Barta bounds for the 5fσ level of AlN¹⁹⁺ at R = 0.8

An electron in ℝ³ has H = −½Δ − 13/r_A − 7/r_B in atomic units, with A and B fixed 0.8 apart. With ξ = (r_A+r_B)/0.8 and η = (r_B−r_A)/0.8, 5fσ is f(ξ)g(η), where f has one node and g has 3 nodes. We enclose its energy E without any integral.

Bounds are rounded outwards (lower ones down, upper ones up). Gaps come from the printed bounds.

For E = −(25/8)p², 2r_Ar_B(H−E) acts on fg as the sum of
X = −(ξ²−1)∂² − 2ξ∂ + p²(ξ²−1) − 16ξ and Y = −(1−η²)∂² + 2η∂ + p²(1−η²) − 4.8η.
X's second eigenvalue α and Y's fourth β grow with p and cancel at 5fσ, so α + β ≥ 0 at some p proves E ≥ −(25/8)p². Barta's inequality, applied between the nodes, keeps them within the ranges of Xf/f and Yg/g for trial functions with the right numbers of nodes. These ratios have poles unless Xf and Yg vanish at the nodes.

From below, take p = 1.784, t = (ξ−1)/(ξ+1) in [0,1), and f = (ξ+1)^(3.4844) e^(−1.784ξ)h(t). Then Xf/f has the term (3.568×4.4844 − 16)ξ ≥ 0.0003392, and the rest is −15.9167 − 12.1410t − [t(1−t)²h″ + (1 − 2.1672t − 5.9688t²)h′]/h. Put h = (t−0.30903)exp(∫v dt) with v ≈ 0.8125, which makes Xf vanish at 0.30903. That makes the rest
−13.4933 − 2.3239t + 4.5447t² − 0.6601t³,
whose turning and end values are −13.4933 at t = 0, −13.8024 at 0.27 and −11.9325 at 1. Adding the ξ term's 0.0003392, α ≥ −13.803.
Put g = (η+0.704)(η−0.2026)(η−0.8484)exp(∫v dη) with v = ℓ + (η+0.704)(η−0.2026)(η−0.8484)(−0.0056), where ℓ ≈ 0.5941 + 0.3172η − 0.0391η² has the least degree that makes Yg vanish at −0.704, 0.2026 and 0.8484. Then Yg/g = 3.1827 − 4.8η − 3.1827η² − (1−η²)(0.6724 + 0.3059η + 0.0418η² − 0.0304η³ − 0.0022η⁴ + 0.0004η⁵ + (3×10⁻⁵)η⁶) + 2η(0.5934 + 0.3203η − 0.0371η² − 0.0056η³) − (−11.3060 − 3.9130η − 1.9158η² + 0.2266η³ + 0.0336η⁴), the last bracket coming from differentiating the factor (η+0.704)(η−0.2026)(η−0.8484). That is
13.8162 − 0.0062η + 0.0045η² + 0.0355η³ − 0.0008η⁴ − 0.0308η⁵ − 0.0022η⁶ + 0.0004η⁷ + (3×10⁻⁵)η⁸,
whose turning and end values are 13.8188 at η = −1, 13.8149 at −0.79, 13.8176 at −0.31, 13.8154 at 0.21, 13.8213 at 0.80 and 13.8165 at 1. So β ≥ 13.814, α + β ≥ 0.011, and E ≥ −(25/8)(1.784)² ≥ −9.95. Here and below, coefficients are shown rounded, but each step and value uses the exact ones.

From above, take p = 1.7, and f = (ξ+1)^(3.7) e^(−1.7ξ)h(t). Then Xf/f has the term (3.4×4.7 − 16)ξ ≤ −0.02, and the rest is −16.28 − 13.69t − [t(1−t)²h″ + (1 − 1.4t − 6.4t²)h′]/h. Put h = (t−0.344)exp(∫v dt) with v ≈ 0.807, which makes Xf vanish at 0.344. That makes the rest
−14.180 − 4.138t + 4.854t² − 0.651t³,
whose turning and end values are −14.180 at t = 0, −15.121 at 0.47 and −14.116 at 1. Adding the ξ term's −0.02, α ≤ −14.13.
Put g = (η+0.7)(η−0.2)(η−0.85)exp(∫v dη) with v ≈ 0.571 + 0.311η + 0.061η², which makes Yg vanish at −0.7, 0.2 and 0.85. Then Yg/g = 2.89 − 4.8η − 2.89η² − (1−η²)(0.637 + 0.477η + 0.167η² + 0.038η³ + 0.004η⁴) + 2η(0.571 + 0.311η + 0.061η²) − (−11.305 − 3.430η − 1.907η² − 0.368η³)
= 13.559 − 0.705η + 0.108η² + 0.930η³ + 0.163η⁴ + 0.038η⁵ + 0.004η⁶,
whose turning and end values are 13.571 at η = −1, 13.839 at −0.58, 13.355 at 0.44 and 14.096 at 1. So β ≤ 14.10, α + β ≤ −0.03, and E ≤ −(25/8)(1.7)² ≤ −9.03.

At p = 1.784, α's floor −13.803 becomes −14.00 with the node 0.30903 at 0.29903 and −13.91 with the node 0.30903 at 0.31903. At p = 1.784, β's floor 13.814 becomes 12.34 with the node −0.704 at −0.754, 11.60 with the node −0.704 at −0.654, 12.12 with the node 0.2026 at 0.1526, 12.04 with the node 0.2026 at 0.2526, 7.45 with the node 0.8484 at 0.7984, 7.88 with the node 0.8484 at 0.8984 and 13.803 without the coefficient −0.0056. Without (ξ+1)^(3.4844), Xf/f would fall like −12.432ξ and give no bound.

Tuning p, the nodes and the polynomials in the two exponents, of the listed degrees in t and η, gives these bounds on E. It starts from a fit to the finite-difference results below. The slack is how far the floors lie under α and β at the true p.
degrees | lower | upper | gap/(−E) | slack under α, β | time
1, 3 | −9.95 | −9.45 | 5.1% | 0.2, 0.008 | 0.1 s
1, 4 | −9.94 | −9.46 | 4.9% | 0.2, 0.002 | 0.1 s
2, 5 | −9.836 | −9.776 | 0.61% | 0.06, 5×10⁻⁵ | 0.2 s
2, 6 | −9.836 | −9.776 | 0.61% | 0.06, 4×10⁻⁵ | 0.2 s
3, 7 | −9.7964 | −9.7888 | 0.078% | 0.002, 2×10⁻⁶ | 0.2 s
4, 9 | −9.79546 | −9.79481 | 0.0066% | 0.0006, <10⁻⁶ | 0.2 s
5, 11 | −9.795074 | −9.794983 | 0.00093% | 4×10⁻⁵, <10⁻⁶ | 0.2 s

Finite differences, uncertified, give E ≈ −9.79504 and α = −β ≈ −13.79, with f vanishing at t ≈ 0.315 and g vanishing at η ≈ −0.703, 0.202 and 0.848.